Lower bounds from spin-reflection positivity for p-divinylbenzene in the Pariser–Parr–Pople model

The molecule is C₁₀H₁₀, with the SMILES C=Cc1ccc(C=C)cc1. Its 10 carbons, numbered in that order, have one π orbital each, and the 10 bonds are 1–2–…–8, 9–10, 3–10 and 6–9. The Hamiltonian is H = −t Σ hᵢⱼ + U Σ nᵢ↑nᵢ↓ + Σ Vᵢⱼ(nᵢ − 1)(nⱼ − 1), where hᵢⱼ = Σσ (c†ᵢσ cⱼσ + h.c.) hops along a bond. Here t = 2.4 eV and U = 11.26 eV. The geometry is idealized as flat, with bonds of 1.4 Å, regular rings, radial bonds from the rings and 120° angles in the chains; 1–2–3–4 and 9–6–7–8 are trans. The last sum has each pair of atoms once. At r Å apart, Vᵢⱼ is Ohno's form U/√(1 + (Ur/14.4)²) rounded to 0.01 eV, which at the shortest distances gives 7.59 eV at 1.40 Å, 5.25 eV at 2.425 Å and 4.68 eV at 2.80 Å.

E(M) is the lowest energy of this finite lattice model with 10 π electrons and Sᶻ = M, that is, with total spin at least M. We certify these energies and the spin gap.

Bounds are rounded outwards (lower ones down, upper ones up), unless marked ≈. Differences and percentages come from the printed numbers, and errors marked < are rounded up.

Atoms 1, 3, 5, 7 and 9 form one sublattice, against five in the other, and we start from half the difference, M = 0. Exchange particles and holes for the down spins, with a sign on one sublattice. A state becomes a 252×252 matrix W, indexed by the occupations a of five up electrons and b of five down holes. H acts as L(W) = TW + WT + D∘W, where T is the spinless hopping, ∘ multiplies entries, and D(a, b) = ½Σᵢⱼ Vᵢⱼ(aᵢ − bᵢ)(aⱼ − bⱼ) with Vᵢᵢ = 11.26 eV. Moving one electron from atom 1 to 2 costs D = 11.26 − 7.59 = 3.67 eV. The matrix V has no eigenvalue below 1.72 eV, so the cross term −a·Vb is minus a Gram matrix.

Replacing a Hermitian W by |W| can't raise that term and changes no other, so some lowest state has W₀ ⪰ 0 (Lieb). If W ≻ 0 and L(W) ⪰ eW, then E(0) tr(W₀W) = tr(W₀L(W)) ≥ e tr(W₀W). This matrix form of Barta's bound needs only 252×252 factorizations for 63,504 amplitudes. The Hückel levels are ±5.314, ±4.020, ±2.400 (twice) and ±1.294 eV. W = 1 has L(W) = 2T, so the lowest five give e ≈ 2×(−15.428) = −30.856 eV. The best determinant found gives −20.74961 eV and a converged Lanczos vector −22.24089 eV. Errors below are measured from the latter, as shares of the correlation energy between the two, 1.49128 eV.

The matrix exp(−βT) is a projected spin-density-wave state, and multiplying its entries by exp(−gD), a Jastrow factor, keeps it positive (β and g are in 1/eV). With tr W² = 1 and δ = 10⁻⁷ added to the diagonal, the largest e and the Rayleigh quotient bracket E(0) (a dash is below −100):

β | g = 0 | g = 0.02 | g = 0.05 | g = 0.07 | g = 0.1
0.3 | [−29.5, −19.7] | [−24.4, −19.4] | [−23.8, −18.8] | [−24.1, −18.3] | [−24.5, −17.5]
0.5 | [–, −21.2] | [−67, −21.46] | [−24.8, −21.52] | [−22.95, −21.38] | [−23.5, −20.9]
0.7 | [–, −21.1] | [–, −21.62] | [−39, −21.99] | [−24.9, −22.05] | [−23.6, −21.90]
1.5 | [–, −20.6] | [–, −21.29] | [−70, −21.87] | [−52, −22.07] | [−41, −22.13]
3 | [–, −20.6] | [–, −21.24] | [–, −21.84] | [–, −22.05] | [–, −22.11]
10 | [–, −20.6] | [–, −21.24] | [–, −21.84] | [–, −22.05] | [–, −22.11]

The best lower bound here, at β = 0.5 and g = 0.07, errs by 48%, and the best upper bound, at β = 1.5 and g = 0.1, by 7.4%. The latter state's own lower bound is worse than that of W = 1. Lanczos vectors grown from W = 1 needn't be positive, so δ is tuned for their lower bounds.

steps | least eigenvalue of W | δ | E(0) ≥ | error | E(0) ≤ | error
4 | −0.05 | 0.1 | −25.52 | 220% | −17.752 | 301%
8 | −0.007 | 0.1 | −23.18 | 63% | −22.052 | 13%
12 | −0.001 | 0.03 | −23.56 | 88% | −22.2352 | 0.38%
16 | −2×10⁻⁴ | 0.001 | −22.48 | 16% | −22.24075 | 0.0094%
24 | −3×10⁻⁶ | 10⁻⁴ | −22.253 | 0.81% | −22.24089 | <0.0007%

After 64 Lanczos steps, W's eigenvalues begin 0.940, 0.182, 0.171, 0.110 and 0.105. With δ = 10⁻⁷ it proves −22.24091 ≤ E(0) ≤ −22.24089 eV, in 0.3 s. Other sectors go the same way.

M | size of W | free electrons | E(M) ≥ | E(M) ≤ | E(M) − E(M − 1)
0 | 252 | −30.856 | −22.2410 | −22.2408 | –
1 | 210 | −28.268 | −19.9719 | −19.9718 | [2.2689, 2.2692]
2 | 120 | −23.468 | −16.6449 | −16.6448 | [3.3269, 3.3271]
3 | 45 | −18.668 | −13.0808 | −13.0807 | [3.5640, 3.5642]
4 | 10 | −10.628 | −7.0634 | −7.0633 | [6.0173, 6.0175]
5 | 1 | 0.000 | 0.0000 | 0.0000 | [7.0633, 7.0634]

So the ground state is a singlet, and the lowest state of higher spin is 2.2689 to 2.2692 eV above it, against 2.588 eV for free electrons.